Ground state of 21 particles with the logarithmic repulsion −ln r on a ring torus

21 identical classical particles lie on the torus (ρ − 1.25)² + z² = 1 (ρ is the distance from the z axis). Each of the 210 pairs adds v = −ln r, with r the straight-line distance. Enclose the lowest energy E₀ over all configurations.

Bounds are rounded outwards (lower ones down, upper ones up). Gaps come from the printed bounds.

The tangent in r² at r = 3.26 gives v ≥ −0.68173 − 0.047048r² (rounded outwards). All points lie in a ball of squared radius 5.0625, so Σ_pairs r² ≤ 2232.5625, and E₀ ≥ −248.3. A regular 21-gon at ρ = 2.25 has the distances 0.671, 1.326, 1.952, 2.535, 3.061, 3.518, 3.897, 4.189, 4.387, 4.487. Unrounded, they give v = 0.39945, −0.28247, −0.66910, −0.93017, −1.1187, −1.2580, −1.3602, −1.4324, −1.4787, −1.5013, so E₀ ≤ −202.26.

The best of 600 numerical descents (point group Cs), with its particles grouped by place on the meridian, and with distances and energies from the unrounded positions:
particles | ρ | z | azimuths φ (°) | nearest r | Σv within
10 | 2.07 to 2.12 | 0.5 to 0.57 | 30 69 106 141 176 210 244 279 314 351 | 1.04 to 1.17 | −44.9180
11 | 2.12 to 2.15 | −0.49 to −0.43 | 0 30 60 91 125 159 193 227 261 295 328 | 1.04 to 1.17 | −54.7312
Pairs between rows add −108.2767. The total, verified and rounded up, gives E₀ ≤ −207.925.

Let K(x, x′) = Σ_m K_m(s, s′) cos m(φ − φ′), s being the place on the meridian. If each K_m is a positive semidefinite form in a few functions of s, then Σ_ij K, with i = j included, is a sum of squares. Subtracting it and sharing the one-body terms among the pairs gives E₀ ≥ 210 min [v − 2K(x, x′) + W(x) + W(x′)] with W = −K(x, x)/20. With functions adapted to the trial configuration above, a semidefinite program picks K at sampled positions, and the minimum is then bounded rigorously on small cells that cover all positions. Its dual, the relaxed optimum, is a pair distribution that no configuration need have. The table gives its (uncertified) particle count and mean z in zones cut midway between the rows above. Gaps are relative to 21a|v′(a)| = 21.0, with a = 1.16 the median nearest distance.
functions for m = 0, 1, … | relaxed optimum | lower bound | gap | seconds
4 2 1 1 | 6.07 at 0.18, 14.93 at −0.08 | −217.62 | 46% | 5.5
6 3 2 2 1 1 | 10.71 at 0.36, 10.29 at −0.38 | −210.51 | 12% | 6.0
8 5 4 4 3 2 2 1 | 10.55 at 0.47, 10.45 at −0.48 | −208.354 | 2.0% | 8.5
11 9 7 6 5 4 4 3 2 2 1 | 10.49 at 0.49, 10.51 at −0.49 | −208.015 | 0.43% | 15
13 12 11 10 8 7 7 6 5 4 4 3 2 2 1 | 10.49 at 0.49, 10.51 at −0.49 | −208.012 | 0.41% | 27

A harmonic costs nothing on a thin ring where its own sum vanishes. On the trial's largest row, the unrounded angles give Σ_ij cos m(φ − φ′) = 0.13, 0.03, 0.003, 0.0002, 5×10⁻⁶, 6×10⁻⁶, 0.0002, 0.001, 0.02, 13.29, 91.32, 13.5, 2.67, 0.45 for m = 1 to 14. Of the best kernel's gap of 0.087 (with shares from unrounded values), 30% is the trial's Σ_ij K, led by m = 10 (8%), m = 0 (6%), m = 1 (5%) and m = 9 (5%). Passing from sampled positions to whole cells loses 35%, and the rest is pairs above the minimum.

In all, −208.012 ≤ E₀ ≤ −207.925, a gap of 0.41% against the tangent's 192%.